(A + E)⊗e pseudo-Jahn–Teller model: lowest level of a sector

A level |s⟩ (σz = −1) and two degenerate levels |i⟩ (σz = +1) are mixed by two degenerate vibrations aᵢ. Their number of quanta, N = Σaᵢ†aᵢ, has no cut-off, and in units of one quantum
H = N + 0.5σz + 1.5Σᵢ(|s⟩⟨i| + |i⟩⟨s|)(aᵢ + aᵢ†).
Enclose the lowest energy E among the states that H connects to |s⟩ with no quanta.

Bounds are rounded outwards (lower ones down, upper ones up). Gaps and misses come from the printed numbers.

Rotations and reflections leave one state for each N: (Σaᵢ†²)ʲ on the starting state for N = 2j, and Σaᵢ†|i⟩⟨s| on that for N = 2j+1. Raising an |s⟩ state gives Σaᵢaᵢ† = N + 2 as the squared norm, and lowering it gives N. In this chain d(n) = ⟨n|H|n⟩ and β(n) = ⟨n−1|H|n⟩², counting sites from 0.
d(2j) = 2j − 0.5, β(2j) = 2.25(2j).
d(2j+1) = (2j+1) + 0.5 = 2j + 1.5, β(2j+1) = 2.25(2j+2).
Thus d = −0.5, 1.5, 1.5, 3.5, 3.5, 5.5, 5.5, 7.5, … and β = 0, 4.5, 4.5, 9, 9, 13.5, 13.5, 18, ….

For any weight q > 0, a link can lower the energy by at most qψ(n)² + (β/q)ψ(n−1)², by a completed square. So H ≥ diag R, with R(n) = d(n) − q(n) − β(n+1)/q(n+1) and q(0) = 0. The weights q(2j) = 2j and q(2j+1) = 2j+2 give
R(2j) = 2j − 0.5 − 2j − 2.25 = −2.75,
R(2j+1) = 2j + 1.5 − (2j+2) − 2.25 = −2.75.
So R = −2.75, −2.75, −2.75, −2.75, −2.75, … and E ≥ R(0) = −2.75.

Now keep sites 0 to 10 exact. For the tail, q(2j) = 0.9(2j) and q(2j+1) = 0.9(2j+2) give
R(2j) = 2j − 0.5 − 0.9(2j) − 2.5 = 0.2j − 3,
R(2j+1) = 2j + 1.5 − 0.9(2j+2) − 2.5 = 0.2j − 2.8.
Beyond site 10, R(n) ≥ R(11) = −1.8 ≥ x = −2.751, so there the pivots of H − x, eliminated inwards by p(n) = d(n) − x − β(n+1)/p(n+1), are at least q(n). From q(11) = 10.8, rounding down:
p(10): 12.251 − 27/10.8 → 9.751
p(9): 12.251 − 22.5/9.751 → 9.943
p(8): 10.251 − 22.5/9.943 → 7.988
p(7): 10.251 − 18/7.988 → 7.997
p(6): 8.251 − 18/7.997 → 6
p(5): 8.251 − 13.5/6 → 6.001
p(4): 6.251 − 13.5/6.001 → 4.001
p(3): 6.251 − 9/4.001 → 4.001
p(2): 4.251 − 9/4.001 → 2.001
p(1): 4.251 − 4.5/2.001 → 2.002
p(0): 2.251 − 4.5/2.002 → 0.003
All are positive, so E ≥ −2.751. The state ψ = (44, −47, 50, −37, 28, −17, 11, −6, 3, −1, 1) has Σψ² = 9255 and Σdψ² = −968 + 3313.5 + 3750 + 4791.5 + 2744 + 1589.5 + 665.5 + 270 + 67.5 + 9.5 + 9.5 = 16242.5, and the links subtract 2(2068√4.5 + 2350√4.5 + 1850√9 + 1036√9 + 476√13.5 + 187√13.5 + 66√18 + 18√18 + 3√22.5 + 1√22.5) ≥ 41682.7, so ⟨H⟩ ≤ (16242.5 − 41682.7)/9255 ≤ −2.748.

The coupling lowers the level by S = d(0) − E ≈ 2.25. Each row is a separate certificate, whose pivots keep more digits than the worked ones.
last site kept | lower (pivots) | upper (chain cut there) | gap/S | time
1 | −2.89 | −1.84 | 0.47 | 3 ms
3 | −2.80 | −2.51 | 0.13 | 3 ms
5 | −2.759 | −2.705 | 0.024 | 3 ms
8 | −2.7503 | −2.7484 | 8.4e-4 | 3 ms
11 | −2.750003 | −2.749983 | 8.9e-6 | 3 ms
14 | −2.750000012 | −2.749999918 | 4.2e-8 | 4 ms

The first bound, −2.75, already lies in the last enclosure, so the pivots gained nothing. Uncertified, ⟨N⟩ ≈ 1.83 and ⟨σz⟩ ≈ −0.153.

Second-order perturbation theory about site 0 gives −0.5 − 4.5/2 ≈ −2.75000000, which lies inside the enclosure. Fourth order adds (4.5/2²)(4.5/2 − 4.5/2) ≈ 0, and the sum, −2.75000000, lies inside the enclosure.

With the couplings scaled by λ, new round weights, and the miss and S taken from each row's upper bound:
λ | bound from the least R | E | its miss/S
0.25 | −0.6875 | [−0.6407, −0.6406] | 33%
0.5 | −1.063 | [−1.063, −1.062] | none seen
1.5 | −6.125 | [−5.563, −5.562] | 11%
2 | −9.50 | [−9.50, −9.49] | none seen
3 | −20.8 | [−20.8, −20.7] | none seen